A ring of 21 squares around 1/4 of a flux quantum

A B · C D
E F G H I
J K ○ ○ L
M N ○ O P
Q R S T U

A flux f = 1/4 threads the hole ○, and the lettered unit squares are field-free, with Neumann walls. Bound the lowest eigenvalue λ₁ of the continuum magnetic Laplacian.

Bounds, including those on the difference between two levels, are rounded outwards (lower ones down, upper ones up). Gaps and that difference come from the printed bounds.

For an upper bound, let ψ have constant modulus, and let its phase change only across the strips from the hole to the outside: G, L and S of length 1; CH, JK, MN, OP and OT of length 2. They cross at right angles in O, and add like resistors, to Σ1/length = 11/2, so λ₁ ≤ (π/2)²/(21×11/2) ≤ 0.0214.

From below, split ψ into its means on the squares and a remainder, which costs at least π². That gives 1/λ₁ ≤ 1/a + 1/π², where a is the lowest level of the squares' graph Laplacian, with the phase π/2 on RS. Less 0.012, that matrix has these Gaussian pivots:

square | neighbours | diagonal | pivot
A | B E | 1.988 | 1.988
B | A F | 1.988 | 1.485
C | D H | 1.988 | 1.988
D | C I | 1.988 | 1.485
E | A F J | 2.988 | 2.315
F | B E G K | 3.988 | 2.540
G | F H | 1.988 | 1.594
H | C G I | 2.988 | 1.687
I | D H L | 2.988 | 1.252
J | E K M | 2.988 | 2.369
K | F J N | 2.988 | 1.692
L | I P | 1.988 | 1.161
M | J N Q | 2.988 | 2.372
N | K M R | 2.988 | 1.626
O | P T | 1.988 | 1.988
P | L O U | 2.988 | 1.605
Q | M R | 1.988 | 1.364
R | N Q S | 2.988 | 1.025
S | R T | 1.988 | 1.012
T | O S U | 2.988 | 1.332
U | P T | 1.988 | 0.0020

All 21 are positive, so a > 0.012 and λ₁ ≥ 0.0119. On Crouzeix–Raviart triangles of diameter h:

h | edges | Liu's bound | linear Ritz | gap/Ritz | time
1 | 141 | 0.0131 | 0.0163 | 20% | 10 ms
1/2 | 534 | 0.0139 | 0.0152 | 8.6% | 30 ms
1/4 | 2076 | 0.01425 | 0.01476 | 3.5% | 60 ms
1/8 | 8184 | 0.01440 | 0.01460 | 1.4% | 0.3 s

Given Liu's bound on a higher level, Lehmann–Goerisch with quartic elements encloses two.

f | graph bound | given | λ₁ | λ₂ | strips' bound
1/10 | 0.00194 | λ₃ ≥ 0.272 | 0.002349 to 0.002350 | 0.1723 to 0.1724 | 2π²/5775 ≤ 0.00342
1/5 | 0.00777 | λ₃ ≥ 0.303 | 0.009334 to 0.009335 | 0.1435 to 0.1436 | 8π²/5775 ≤ 0.0137
1/4 | 0.0119 | λ₃ ≥ 0.319 | 0.01449 to 0.01450 | 0.1286 to 0.1287 | π²/462 ≤ 0.0214
3/10 | 0.0171 | λ₃ ≥ 0.334 | 0.02069 to 0.02070 | 0.1141 to 0.1142 | 6π²/1925 ≤ 0.0308
2/5 | 0.0294 | λ₃ ≥ 0.359 | 0.03552 to 0.03554 | 0.08786 to 0.08788 | 32π²/5775 ≤ 0.0547
9/20 | 0.0355 | λ₃ ≥ 0.366 | 0.04292 to 0.04293 | 0.07756 to 0.07757 | 27π²/3850 ≤ 0.0693
1/2 | 0.0386 | λ₃ ≥ 0.369 | 0.04668 to 0.04669 | 0.07283 to 0.07284 | 2π²/231 ≤ 0.0855

At f = 1/2 they avoid crossing by 0.0261 to 0.0262, and the lower quartic state has these probabilities, in percent and uncertified:

9.1 8.7   · 3.3 2.7
8.8 8.0 5.8 3.3 1.9
8.3 7.8   ○   ○ 0.4
7.6 6.9   ○ 0.4 0.1
6.9 5.6 3.0 1.0 0.4